Gap at charge neutrality of a Dirac cone in a centred rectangular superlattice with plane group cm

In the infinite plane, H = σ·p + U + mσz with p = −i∇ and

U = −0.3 C₁
m = 0.5 − 0.3 C₂
C₁ = cos x cos y
C₂ = sin 2y

The coordinates are the phases of the reciprocal basis vectors b₁ and b₂, the second anticlockwise of the first, and energies are in units of ħ|b₁| times the cone's velocity. Reciprocal vectors G = (h, j) have integer entries with h + j even, and |G|² = h² + 0.5j². Number the bands in order as …, −1, 1, …, continuing from the bare cones. Bound Δ = min E₁(k) − max E₋₁(k). Γ is the point k = 0.

Bounds, including those on ‖W‖ and |k| below, are rounded outwards (lower ones down, upper ones up). Percentages and bounds on Δ come from the printed numbers.

Subdivision bounds the two entries of W = U + mσz: −0.03 ≤ 0.5 − 0.3 C₁ − 0.3 C₂ ≤ 1.03 and −1.03 ≤ −0.5 − 0.3 C₁ + 0.3 C₂ ≤ 0.03. So ‖W‖ ≤ 1.03.

H has no lowest level, so a truncated matrix A gives no bound by itself. In the window |E| < 0.84, and for |k| ≤ 0.750, an omitted wave keeps a margin d = |G| − 0.750 − 1.03 − 0.84. If every d is positive, the omitted block of H − E has an inverse between ±1/d, even while W is being switched on. So by the Schur complement, with N states kept, bands −1 and 1 lie between levels N/2 and N/2 + 1 of A − R and the same levels of A + R, where R = Σ W|p⟩⟨p|W/d over the omitted states. A bound counts only if it falls inside the window. Where a coarse search puts the edges:

states | least d | E₋₁ at (0, 0), in A | certified | E₁ at (0, 0), in A | certified
18 | (√5.5 − 0.750) − 1.87 ≈ −0.27 | −0.4638 | no bound | 0.4638 | no bound
46 | (√12 − 0.750) − 1.87 ≈ 0.84 | −0.46386 | [−0.46387, −0.46385] | 0.46386 | [0.46385, 0.46387]

The lattice's symmetries, with the spin turned to match and time reversed for each reflection, leave 1/2 of the zone, a quadrilateral with corners (3/4, 0), (1/4, 1), (−1/4, 1) and (−3/4, 0).

k | bare cones | E₋₁ | E₁
(0, 0) | 0, 0 | [−0.464, −0.463] | [0.463, 0.464]
(1/2, 1/2) | −0.61, 0.61 | [−0.702, −0.700] | [0.701, 0.702]
(0, 1) | −0.71, 0.71 | [−0.695, −0.694] | [0.694, 0.695]
(3/4, 0) | −0.75, 0.75 | [−0.731, −0.729] | [0.721, 0.722]
(1/4, 1) | −0.75, 0.75 | [−0.722, −0.721] | [0.729, 0.731]

A is affine in k. On a triangle, the top Ritz value of A + R in the centre's states up to band −1 is convex, and so greatest at a corner. Six triangles give E₋₁ ≤ −0.386:

corners | top Ritz value there
(−3/8, 0), (−1/2, 1/2), (−3/4, 0) | −0.571, −0.670, −0.696
(−1/8, 1/2), (−1/4, 1), (−1/2, 1/2) | −0.554, −0.712, −0.671
(0, 0), (−1/2, 1/2), (−3/8, 0) | −0.386, −0.664, −0.572
(0, 0), (−1/8, 1/2), (−1/2, 1/2) | −0.387, −0.557, −0.664
(3/4, 0), (−1/4, 1), (0, 0) | −0.575, −0.520, −0.397
(3/4, 0), (1/4, 1), (−1/4, 1) | −0.524, −0.703, −0.551

For E₁, add to A − R a large multiple of the projector on the centre's states up to band −1. By its rank, the least eigenvalue is still at most the level that bounds E₁. That is concave, and so least at a corner. Six triangles give E₁ ≥ 0.385:

corners | least eigenvalue there
(−3/8, 0), (−1/2, 1/2), (−3/4, 0) | 0.572, 0.671, 0.705
(−1/8, 1/2), (−1/4, 1), (−1/2, 1/2) | 0.554, 0.700, 0.670
(0, 0), (−1/2, 1/2), (−3/8, 0) | 0.385, 0.664, 0.573
(0, 0), (−1/8, 1/2), (−1/2, 1/2) | 0.386, 0.557, 0.663
(3/4, 0), (−1/4, 1), (0, 0) | 0.556, 0.513, 0.397
(3/4, 0), (1/4, 1), (−1/4, 1) | 0.505, 0.713, 0.544

Conversely, E₋₁ ≥ −0.463864 at Γ and E₁ ≤ 0.463864 there too, so Δ ≤ 0.927728. The slack is the distance to that, as a share of its size. Now bisect the worst cell repeatedly, each half keeping its parent's bound if that is better.

triangles | max E₋₁ ≤ | min E₁ ≥ | Δ ≥ | slack | time
6 + 6 | −0.386 | 0.385 | 0.771 | 17% | 57 ms
24 + 24 | −0.456 | 0.456 | 0.912 | 1.7% | 0.2 s
100 + 100 | −0.463852 | 0.463852 | 0.927704 | 0.0026% | 1.1 s

So 0.927704 ≤ Δ ≤ 0.927728. Discarding the cells whose bounds rule them out puts the maximum within 0.0068 of Γ and the minimum within 0.0068 of Γ, up to symmetry.